Casimir bounds for Ni₁₁ as a ring of 11 with third-neighbour bonds

All 11 sites are Ni²⁺ (s = 1). H = Σ J Sᵢ·Sⱼ over 22 bonds (model values, cm⁻¹):
J = 4 on 1–4, 1–9, 2–5, 2–10, 3–6, 3–11, 4–7, 5–8, 6–9, 7–10, 8–11
J = −4 on 1–2, 1–11, 2–3, 3–4, 4–5, 5–6, 6–7, 7–8, 8–9, 9–10, 10–11
Bound E₀, the lowest of its 177,147 energies, by splitting H into solvable pieces.

Bounds are rounded outwards (lower ones down, upper ones up). Gaps, the slack and its shares come from the printed numbers.

If H is a sum of pieces, E₀ is at least the sum of their lowest eigenvalues. S(A) sums the spins on the sites A, so S(A)² = Σ s(s+1) + 2Σ Sᵢ·Sⱼ. Two such spins of sizes a and b, coupled to c (written a ⊗ b → c), have S(A)·S(B) = [c(c+1) − a(a+1) − b(b+1)]/2. Images are under the 22 symmetries generated by (2 11)(3 10)(4 9)(5 8)(6 7) and (1 2 3 4 5 6 7 8 9 10 11).

Minimizing each bond, E₀ ≥ −11×4×1×1 − 11×4×1×(1 + 1) = −132. That would need S₁·S(4,9) = −2×2 = −4, below its minimum −3.

A star is a site with some of its neighbours. A linear program shares the couplings among stars:
  2 S₁·S(4,9) ≥ −2×1×(2 + 1) = −6 [11 images]
  −4 S₁·S₂ ≥ −4×1×1 = −4; likewise S₁·S₁₁, S₂·S₃, S₃·S₄, S₄·S₅, S₅·S₆, S₆·S₇, S₇·S₈, S₈·S₉, S₉·S₁₀ and S₁₀·S₁₁
Pairs in several pieces get their full J: 2×2 = 4 on 1–4 (and pairs equivalent by symmetry). So E₀ ≥ −11×6 − 11×4 = −110. Bicliques such as S(1,3)·S(2,4,11) gain nothing.

S(A)², S(B)² and S(A)·S(B) commute, so mixed pieces are solvable too, bonded or not:
  −(88/397) S₁·S(2,3,6,11) + (22/397) S(2,3,6,11)² is least at 1 ⊗ 2 → 3: −(88/397)×2 + (22/397)×6 = −44/397 [22 images]
  −(304/397) S₁·S(2,5,8,11) + (152/397) S(2,5,8,11)² is least at 1 ⊗ 1 → 2: −(304/397)×1 + (152/397)×2 = 0 [11 images]
  −(180/397) S₁·S(2,6,7,10) + (45/397) S(2,6,7,10)² is least at 1 ⊗ 2 → 3: −(180/397)×2 + (45/397)×6 = −90/397 [22 images]
  (60/397) S₁·S(4,5,8,9) + (10/397) S(4,5,8,9)² is least at 1 ⊗ 3 → 2: (60/397)×(−4) + (10/397)×12 = −120/397 [11 images]
  −(288/397) S₁·S(2,11) + (72/397) S(2,11)² is least at 1 ⊗ 2 → 3: −(288/397)×2 + (72/397)×6 = −144/397 [11 images]
Pairs in several pieces get their full J: 2×90/397 + 2×44/397 + 2×20/397 − 4×88/397 − 2×180/397 − 2×288/397 − 2×304/397 = −4 on 1–2; 304/397 + 144/397 + 2×44/397 − 2×88/397 − 2×180/397 = 0 on 1–3; 3×304/397 + 4×90/397 + 2×60/397 + 4×44/397 + 20/397 = 4 on 1–4; 4×90/397 + 2×60/397 + 2×44/397 + 2×20/397 − 2×304/397 = 0 on 1–5; 2×304/397 + 2×90/397 + 2×44/397 + 20/397 − 2×88/397 − 4×180/397 = 0 on 1–6 (and pairs equivalent by symmetry). Subtract the squares' s(s+1) terms, (14608/397)×2 = 29216/397. So E₀ ≥ −22×44/397 − 22×90/397 − 11×120/397 − 11×144/397 − 29216/397 = −35068/397.

Any state's mean energy bounds E₀ from above. A collinear state with 2, 3, 4, 8, 9 down frustrates 1–2, 4–5, 7–8, 7–10, 9–10 and gives −17×4 + 5×4 = −48. In a coupled state Sᵢ acts as gᵢS(A) (projection theorem), with g = 1 at first. Joining A to B adds the energy K times the product S(A)·S(B), where K = Σ J gᵢgⱼ over the bonds between them:
  Align S(3,8) to 2: g = 1/2.
  Align S(5,10) to 2: g = 1/2.
  S(3,8) with S₁₁, 2 ⊗ 1 → 1: product (2 − 6 − 2)/2 = −3, K = 2×4×(1/2) = 4, energy −12; g scales by (6 − 3)/2 = 3/2 and −1/2.
  S₂ with S(5,10), 1 ⊗ 2 → 1: product (2 − 2 − 6)/2 = −3, K = 2×4×(1/2) = 4, energy −12; g scales by (2 − 3)/2 = −1/2 and 3/2.
  S(3,8,11) with S₉, 1 ⊗ 1 → 2: product (6 − 2 − 2)/2 = 1, K = −4×(3/4) = −3, energy −3; g scales by 1/2 and 1/2.
  S(2,5,10) with S₄, 1 ⊗ 1 → 2: product (6 − 2 − 2)/2 = 1, K = −4×(3/4) = −3, energy −3; g scales by 1/2 and 1/2.
  S(3,8,9,11) with S₆, 2 ⊗ 1 → 1: product (2 − 6 − 2)/2 = −3, K = 4×(3/8) + 4×(1/2) = 3.5, energy −10.5; g scales by (6 − 3)/2 = 3/2 and −1/2.
  S(2,4,5,10) with S₇, 2 ⊗ 1 → 1: product (2 − 6 − 2)/2 = −3, K = 4×(1/2) + 4×(3/8) = 3.5, energy −10.5; g scales by (6 − 3)/2 = 3/2 and −1/2.
  S(2,4,5,7,10) with S(3,6,8,9,11), 1 ⊗ 1 → 2: product (6 − 2 − 2)/2 = 1, K = −2×4×(−3/8)×(9/16) − 2×4×(9/16)×(3/4) − 2×4×(−1/2)×(9/16) + 4×(9/16)×(9/16) − 4×(−1/2)×(−1/2) = 53/64, energy 53/64; g scales by 1/2 and 1/2.
  S₁ with S(2…11), 1 ⊗ 2 → 1: product (2 − 2 − 6)/2 = −3, K = −2×4×(−3/16) + 2×4×(3/8) = 4.5, energy −13.5.
So E₀ ≤ −2×12 − 2×3 − 2×10.5 + 53/64 − 13.5 = −4075/64, with S = 1.

method | certified E₀ | relative gap to −77.212
22 bonds | ≥ −132.000 | 71%
+ 121 stars | ≥ −110.000 | 42%
+ 33 bicliques | ≥ −110.000 | 42%
77 pieces as above | ≥ −88.333 | 14%
SDP, ⟨O†O⟩ ≥ 0 for O linear in the spins (5 moments, <0.1 s) | ≥ −120.992 | 57%
SDP, O quadratic (95 moments, <0.1 s) | ≥ −79.957 | 3.6%
collinear | ≤ −48.000 | 38%
coupled | ≤ −63.671 | 18%
matrix-product state (51 multiplets kept, S = 0, 1 s) | ≤ −77.212 | 0

Uncertified ⟨Sᵢ·Sⱼ⟩, averaged over images, in the matrix-product state (coupled state in brackets): 0.410 (0.249) on 1–2, −1.345 (−1.199) on 1–4. The last split's slack, −77.212 + 88.333 = 11.121, divides among its pieces by how far their means in that state (from unrounded correlations) exceed their minima:
piece | mean | minimum | share with images
−(304/397) S₁·S(2,5,8,11) + (152/397) S(2,5,8,11)² | 0.323 | 0 | 32%
−(288/397) S₁·S(2,11) + (72/397) S(2,11)² | −0.103 | −144/397 | 26%
−(180/397) S₁·S(2,6,7,10) + (45/397) S(2,6,7,10)² | −0.114 | −90/397 | 22%
−(88/397) S₁·S(2,3,6,11) + (22/397) S(2,3,6,11)² | −0.026 | −44/397 | 17%
(60/397) S₁·S(4,5,8,9) + (10/397) S(4,5,8,9)² | −0.269 | −120/397 | 3%